Chiral XY chain with a biquadratic coupling in the potential 2(1 − cos x)

An infinite classical chain has planar spins at angles xᵢ, and H = Σ [W(xᵢ₊₁ − xᵢ) + V(xᵢ)], with W(d) = 1 − cos(d − a) + 0.2(1 − cos 2d) and V(x) = 2(1 − cos x). Bound the least energy per site, E₀, over all configurations and mean twists, for a = 40°, 60°, 95°, 115°, 130° and 155°.

Bounds are rounded outwards (lower ones down, upper ones up) after allowing for numerical error, so even a round value can move by one in the last place. Gaps come from the printed bounds.

Give the link from x to y the energy W(y − x) + (V(x) + V(y))/2 + u(y) − u(x). For any bounded u the last two terms telescope, so the cheapest link bounds E₀ from below. The symmetry (x, y) → (−y, −x) allows an odd u, so take u = Σ bₘ sin mx, with m = 1 to n. A linear program chooses the bₘ, and interval arithmetic on a refined grid, with a bound on the curvature between its points, proves each minimum. By periodicity only |y − x − a| ≤ π matters.

For a = 40°, the trial state, from a search of periodic ones, has every x = 0°. It gives E₀ ≤ 0.23396. With u = 0 a cheapest link runs from about −9° to 9°, and changes sin x by 0.31, which a chain cannot do on average. Percentages are relative to the upper bound.

n | bₘ | lower bound | gap
0 | – | 0.1355 | 42%
1 | 0.65 | 0.23394 | 0.0085%

For a = 60°, the trial state has every x = 0°. It gives E₀ ≤ 0.50001. With u = 0 a cheapest link runs from about −13° to 13°, and changes sin x by 0.45.

n | bₘ | lower bound | gap
0 | – | 0.298 | 40%
1 | 0.87 | 0.49999 | 0.0040%

For a = 95°, the trial state has every x = 0°. It gives E₀ ≤ 1.08716. With u = 0 a cheapest link runs from about −22° to 22°, and changes sin x by 0.75.

n | bₘ | lower bound | gap
0 | – | 0.709 | 35%
1 | 0.91 | 1.08413 | 0.28%
2 | 0.91, 0.04 | 1.08713 | 0.0028%

For a = 115°, the trial state has every x = 0°. It gives E₀ ≤ 1.42262. With u = 0 a cheapest link runs from about −29° to 29°, and changes sin x by 0.97.

n | bₘ | lower bound | gap
0 | – | 0.993 | 30%
1 | 0.6 | 1.3723 | 3.5%
2 | 0.5, 0.2 | 1.42259 | 0.0021%

For a = 130°, the trial state has every x = 0°. It gives E₀ ≤ 1.64279, while states with mean steps of 51.4° and 60° lie 4.8% and 5.6% higher (such comparisons use unrounded energies, and omit rivals with periods over 7 sites, which can lie closer or slightly lower). With u = 0 a cheapest link runs from about −39° to 39°, and changes sin x by 1.3.

n | bₘ | lower bound | gap
0 | – | 1.212 | 26%
1 | 0.397 | 1.5462 | 5.9%
2 | 0.2686, 0.2471 | 1.64269 | 0.0061%

For a = 155°, the trial state takes x = 71°, 289° and repeats 360° further on, a mean step of 180°. It gives E₀ ≤ 1.78630, while states with mean steps of 154.3° and 144° lie 4.0% and 5.7% higher. With u = 0 a cheapest link runs from about −62° to 62°, and changes sin x by 1.8.

n | bₘ | lower bound | gap
0 | – | 1.478 | 17%
1 | 0.138 | 1.7196 | 3.7%
2 | 0.054, 0.130 | 1.7744 | 0.67%
3 | 0.043, 0.171, 0.029 | 1.78602 | 0.016%

The lower bounds took 2 s.